Consistent marginals for the spin-(2, 3/2) XXZ chain with single-ion anisotropy and a staggered field along z

Each cell n ∈ ℤ has spins aₙ and bₙ of lengths 2 and 3/2 (ħ = 1), and

H = Σₙ [aˣₙbˣₙ + aʸₙbʸₙ + bˣₙaˣₙ₊₁ + bʸₙaʸₙ₊₁ + 3 (aᶻₙbᶻₙ + bᶻₙaᶻₙ₊₁) + 0.5 [(aᶻₙ)² + (bᶻₙ)² + aᶻₙ] − 0.5 bᶻₙ].

Bound the ground-state energy per cell, e, by requiring a cluster's density matrix to look translation invariant.

Gaps and percentages come from the printed, rounded numbers.

On the consecutive sites a₁, b₁, a₂, b₂ (written a₁…b₂), sharing each term equally among its copies gives

K = (1/2) (aˣ₁bˣ₁ + aʸ₁bʸ₁ + aˣ₂bˣ₂ + aʸ₂bʸ₂) + bˣ₁aˣ₂ + bʸ₁aʸ₂ + (3/2) (aᶻ₁bᶻ₁ + aᶻ₂bᶻ₂) + 3 bᶻ₁aᶻ₂ + (1/4) [(aᶻ₁)² + (aᶻ₂)² + (bᶻ₁)² + (bᶻ₂)² + aᶻ₁ + aᶻ₂] − (1/4) (bᶻ₁ + bᶻ₂),

whose translates add up to H. The lowest sectors of K begin at −14.419 for total Sᶻ = −2 (46 states), −17.0684 for −1 (56) and −15.423 for 0 (60). So e ≥ −17.0684 (bounds are verified and rounded outwards). Averaged over translations, the true state has the same reduced density matrix (marginal) on a₁b₁ and a₂b₂, and minimizing ⟨K⟩ under that condition raises the bound to −17.0012. To see what matters, each row below requires one more operator to have the same mean on all its copies in the cluster. Each was picked for its gain and simplicity, from up to 13 tried at that step.

operator | copies' means in the previous optimal density matrix | e ≥ | part of the full gain so far
(aᶻₙ)² | 3.970, 3.890 | −17.0369 | 47%
aᶻₙbᶻₙ | −2.911, −2.950 | −17.0021 | 99%

The multipliers of these conditions add terms that cancel between translates. Rounded, they give the certificate

K′ = 0.5 (aˣ₁bˣ₁ + aʸ₁bʸ₁) + 0.5 (aˣ₂bˣ₂ + aʸ₂bʸ₂) + bˣ₁aˣ₂ + bʸ₁aʸ₂ + 2.7 aᶻ₁bᶻ₁ + 0.3 aᶻ₂bᶻ₂ + 3 bᶻ₁aᶻ₂ + 1.4 (aᶻ₁)² − 0.9 (aᶻ₂)² + 0.25 (bᶻ₁)² + 0.25 (bᶻ₂)² + 0.25 aᶻ₁ + 0.25 aᶻ₂ − 0.25 bᶻ₁ − 0.25 bᶻ₂.

The lowest sectors of K′ begin at −16.685 for total Sᶻ = −2, −17.00245 for −1 and −16.987 for 0. So e ≥ −17.0025. The last row's −17.0021 uses the multipliers before rounding, and the full −17.0012 uses all the conditions, in separate certificates.

Matrix-product states of bond dimension χ give e ≤ −16.9906 (χ = 2), −16.99556 (χ = 4) and −16.99564 (χ = 8 to 32). The best product state found has −16.62500, so the correlation energy is about 0.37064. The table's three lower bounds impose no condition, equal means for the terms of H, and equal marginals. The gap from the third to −16.99564 is given relative to the correlation energy.

best cluster tried of each length | states | no condition | terms of H | marginals | gap | time
a₁b₁a₂ | 100 | −17.114 | −17.114 | −17.114 | 32% | 0.1 s
a₁…b₂ | 400 | −17.0684 | −17.0012 | −17.0012 | 1.5% | 0.6 s
a₁…a₃ | 2000 | −17.054 | −16.99581 | −16.99578 | 0.038% | 10 s

Hence −16.99578 ≤ e ≤ −16.99564. The lower bound comes from the marginals on a₁…a₃, by a separate certificate that is not printed. On a₁…a₃, operators outside H close 18% of the gap left at −16.99581.

uncertified mean | optimum on 4 spins | on 5 | trial state
aˣₙbˣₙ + aʸₙbʸₙ | −0.389 | −0.378 | −0.378
bˣₙaˣₙ₊₁ + bʸₙaʸₙ₊₁ | −0.389 | −0.378 | −0.378
aᶻₙbᶻₙ | −2.927 | −2.930 | −2.930
bᶻₙaᶻₙ₊₁ | −2.927 | −2.930 | −2.930
(aᶻₙ)² | 3.927 | 3.930 | 3.930
(bᶻₙ)² | 2.201 | 2.204 | 2.204
aᶻₙ | −1.975 | −1.976 | −1.976
bᶻₙ | 1.475 | 1.476 | 1.476

The optimum has entropy under 0.01 bits on a₁…b₂ but 0.19 on a₁b₁, a drop that no translation-invariant state can have. On a₁…a₃ the drop is 0.024 bits.

With coefficient g on O = −aᶻₙ + bᶻₙ, equal marginals within a₁…b₂ and freshly optimized trial states with χ ≤ 16 give:

g | e ≥ | e ≤ | product state | gap | ⟨O⟩ at the optimum | in the trial state
−0.25 | −16.1390 | −16.1328 | −15.7500 | 1.6% | 3.447 | 3.449
−0.5 | −17.0012 | −16.99564 | −16.62500 | 1.5% | 3.450 | 3.453
−0.75 | −17.8642 | −17.8592 | −17.5000 | 1.4% | 3.454 | 3.456
−1 | −18.7280 | −18.7234 | −18.3750 | 1.3% | 3.457 | 3.458
−1.5 | −20.4576 | −20.4539 | −20.1250 | 1.1% | 3.462 | 3.463